Delsarte–Yudin bounds for 67 particles on the sphere S² with the inverse-cube repulsion 1/r³

N = 67 classical particles lie on the unit sphere in ℝ³, and r is the chord between two. The energy E sums 1/r³ over all 2211 pairs, and E₀ is its minimum.

Bounds are rounded outwards (lower ones down, upper ones up). Gaps come from the printed bounds, and shares of the gap are rounded so that they add up.

With t = x·y = 1 − r²/2, a pair has f(t) = 1/(2 − 2t)^(3/2). The zonal polynomials of S² are P₁ = t, P₂ = (3t² − 1)/2, P₃ = (5t³ − 3t)/2, P₄ = (35t⁴ − 30t² + 3)/8, P₅ = (63t⁵ − 70t³ + 15t)/8, P₆ = (231t⁶ − 315t⁴ + 105t² − 5)/16, P₇ = (429t⁷ − 693t⁵ + 315t³ − 35t)/16, … By the addition theorem, each structure factor S_k = 1 + (2/67) Σ_pairs P_k(t) is a sum of squares. For h = Σ c_k P_k,
E = 2244.5 c₀ − 33.5 h(1) + Σ_pairs (f − h) + 33.5 Σ_(k≥1) c_k S_k,
so E₀ ≥ 2244.5 c₀ − 33.5 h(1) if h ≤ f and c₁, c₂, … ≥ 0.

Where should h touch f? The uniform moments are ⟨t^j⟩ = 0, 1/3, 0, 1/5, 0, 1/7, 0, 1/9, 0, … If S₁ to S_m vanished, a particle's 66 partners would have Σ t^j = 67⟨t^j⟩ − 1 = −1, 64/3, −1, 62/5, −1, 60/7, −1, 58/9, −1, … up to j = m. Rule m, the Gauss or Radau quadrature for these sums, puts w partners at each root t of a polynomial. As f's derivatives are nonnegative, its Hermite interpolant there is an h ≤ f. Each has c_k ≥ 0, and proves E₀ ≥ 33.5 Σ w f. The last column is the rule's own 1 + Σ w P_(m+1)(t), which no real configuration can make negative. The table skips some m, and its entries are calculated from the unrounded t and w.
m | polynomial | t (w) | f(t) | lower bound | S_(m+1)
1 | 66t + 1 | −0.015 (66) | 0.3457 | 764 | −32
2 | (t + 1)(195t − 61) | −1 (16.49), 0.313 (49.51) | 0.1250, 0.6207 | 1098 | −35
3 | 189t² + 6t − 61 | −0.584 (32.96), 0.552 (33.04) | 0.1773, 1.181 | 1502 | −24
4 | (t + 1)(305t² − 110t − 61) | −1 (7.32), −0.302 (33.76), 0.663 (24.92) | 0.1250, 0.2380, 1.803 | 1805 | −25
6 | (t + 1)(1925t³ − 705t² − 825t + 141) | −1 (4.11), −0.583 (21.61), 0.159 (25.54), 0.791 (14.75) | 0.1250, 0.1774, 0.4582, 3.700 | 2365 | −20
7 | 1785t⁴ + 140t³ − 1470t² − 60t + 141 | −0.864 (11.41), −0.354 (21.39), 0.312 (21.43), 0.827 (11.77) | 0.1389, 0.2245, 0.6202, 4.910 | 2594 | −16
10 | (t + 1)(8547t⁵ − 2625t⁴ − 7770t³ + 1750t² + 1295t − 125) | −1 (1.8), −0.809 (10.38), −0.410 (15.77), 0.090 (16.96), 0.558 (13.73), 0.878 (7.37) | 0.1250, 0.1453, 0.2112, 0.4073, 1.204, 8.262 | 2994 | −12
13 | degree 7 | −0.954 (3.96), −0.763 (8.6), −0.454 (11.84), −0.075 (13.2), 0.313 (12.49), 0.652 (9.93), 0.892 (5.97) | 0.1295, 0.1510, 0.2016, 0.3171, 0.6212, 1.723, 9.982 | 3110.7 | −2.5
14 | degree 8 | −1 (0.79), −0.914 (4.87), …, 0.325 (12.09), 0.655 (9.75), 0.892 (5.93) | 0.1250, 0.1336, …, 0.6380, 1.748, 10.03 | 3113.0 | 7.1
At m = 15, the rule has a root outside (−1, 1). Rule 14 has S₁₆ = 13, S₁₇ = −7.4, S₁₈ = −1.6, S₁₉ = 0.74, S₂₀ = −0.34.

For an explicit h of degree 6, round the nodes to −1, −0.6, −0.6, 0.2, 0.2, 0.8, 0.8 (doubled where h is tangent). Calculated unrounded and shown to 4 decimals, f's divided differences are
order 0: 0.125, 0.1747, 0.1747, 0.4941, 0.4941, 3.9528, 3.9528
order 1: 0.1242, 0.1638, 0.3993, 0.9264, 5.7646, 29.6464
order 2: 0.0989, 0.2944, 0.659, 8.0635, 39.803
order 3: 0.1629, 0.4558, 5.289, 52.8991
order 4: 0.244, 3.4523, 34.0072
order 5: 1.7824, 21.8249
order 6: 11.1348
h = 0.125 + 0.1242(t + 1) + 0.0989(t + 1)(t + 0.6) + 0.1629(t + 1)(t + 0.6)² + 0.244(t + 1)(t + 0.6)²(t − 0.2) + 1.7824(t + 1)(t + 0.6)²(t − 0.2)² + 11.1348(t + 1)(t + 0.6)²(t − 0.2)²(t − 0.8)
= 0.247 + 1.2901t + 1.0761t² − 6.4391t³ − 4.5647t⁴ + 12.9171t⁵ + 11.1348t⁶
= 1.2835 + 2.9625 P₁ + 3.4112 P₂ + 3.1653 P₃ + 2.4272 P₄ + 1.6403 P₅ + 0.7712 P₆.
Here f − h = (t + 1)(t + 0.6)²(t − 0.2)²(t − 0.8)² f⁽⁷⁾(ξ)/5040 ≥ 0, h(1) = 15.661 and E₀ ≥ 2356.

Rule 14 violates S₁₇ ≥ 0. Linear programs go further, with h ≤ f proved in interval arithmetic.
degree | k > 14 held at S_k ≈ 0 | nearest shells t (w) with w ≥ 0.01, uncertified | lower bound | next S_k ≤ −0.002 (k ≤ 38) | seconds
17 | 17 | 0.328 (11.98), 0.656 (9.71), 0.893 (5.93) | 3113.3 | S₁₈ = −8.7 | 0.1
18 | 17, 18 | 0.335 (11.58), 0.657 (9.63), 0.893 (5.92) | 3113.8 | S₁₉ = −8.2 | 0.09
19 | 17, 18, 19 | 0.36 (9.64), 0.66 (9.43), 0.893 (5.9) | 3114.8 | S₂₀ = −5.1 | 0.09
20 | 17, 18, 19, 20 | 0.403 (6.3), 0.662 (9.19), 0.893 (5.88) | 3115.5 | S₂₁ = −6.3 | 0.1
38 | 17, 18, 19, 20, 21, 22, 23, 24, 25, 29, 30, 34, 35, 36, 37, 38 | 0.604 (5.51), 0.697 (4.89), 0.894 (5.77) | 3119.9 | – | 0.3

The best of 1000 numerical descents has, numerically, the point group D5, 8 kinds of site and the Delaunay coordinations 5 (×12), 6 (×55), with t from −1 to 0.908. Its verified energy gives 3119.9 ≤ E₀ ≤ 3136.8. Relative to the upper bound, the gap is 76% at degree 1, 65% at 2, 52% at 3, 42% at 4, 25% at 6, 17% at 7, 4.6% at 10, 0.83% at 13, 0.76% at 14, 0.75% at 17, 0.73% at 18, 0.70% at 19, 0.68% at 20 and 0.54% at 38.

Of the remaining gap of 16.9, Σ (f − h) supplies 59.1% (all shares are uncertified, and from unrounded values). Here the trial's pairs are assigned to the relaxed optimum's nearest shell in t, for the first 7 of 15:
r | partners, relaxed | partners, trial | share of gap
0.461 | 5.77 | 5.82 | 47.0%
0.778 | 4.89 | 5.22 | 1.9%
0.890 | 5.51 | 5.52 | 0.2%
1.085 | 0.69 | 1.49 | under 0.1%
1.152 | 7.84 | 6.42 | under 0.1%
1.262 | 4.43 | 5.37 | under 0.1%
1.409 | 2.77 | 1.79 | under 0.1%
The S_k supply 40.9%, with 22.2% from those that the next table leaves out. Forbidding P_k at degree 38 adds the last column to the relative gap. A 0 means zero within the solvers' tolerance.
k | c_k | relaxed S_k | trial S_k | share of gap | loss
1 | 5.29 | 0 | 0 | 0% | 87%
2 | 6.92 | 0 | 6.5×10⁻⁵ | 0.1% | 71%
10 | 1.39 | 0 | 0.019 | 5.3% | 5.7%
12 | 0.361 | 0 | 0.0077 | 0.5% | 1.6%
13 | 0.139 | 0 | 0.0029 | 0.1% | 0.52%
14 | 0 | 1.0 | 2.9 | 0% | 0
15 | 0 | 9.6 | 7.0 | 0% | 0
16 | 0 | 2.3 | 2.0 | 0% | 0
17 | 0.0611 | 0 | 0.094 | 1.1% | 0.14%
18 | 0.0722 | 0 | 0.51 | 7.3% | 0.12%
19 | 0.105 | 0 | 0.21 | 4.3% | 0.12%

No slack term can exceed the gap, so a ground state has every r ≥ 0.27 (by interval bounds on the last f − h; the trial's least is 0.429) and S₁ ≤ 16.9/(33.5c₁) ≤ 0.096, or |Σx| ≤ 2.6.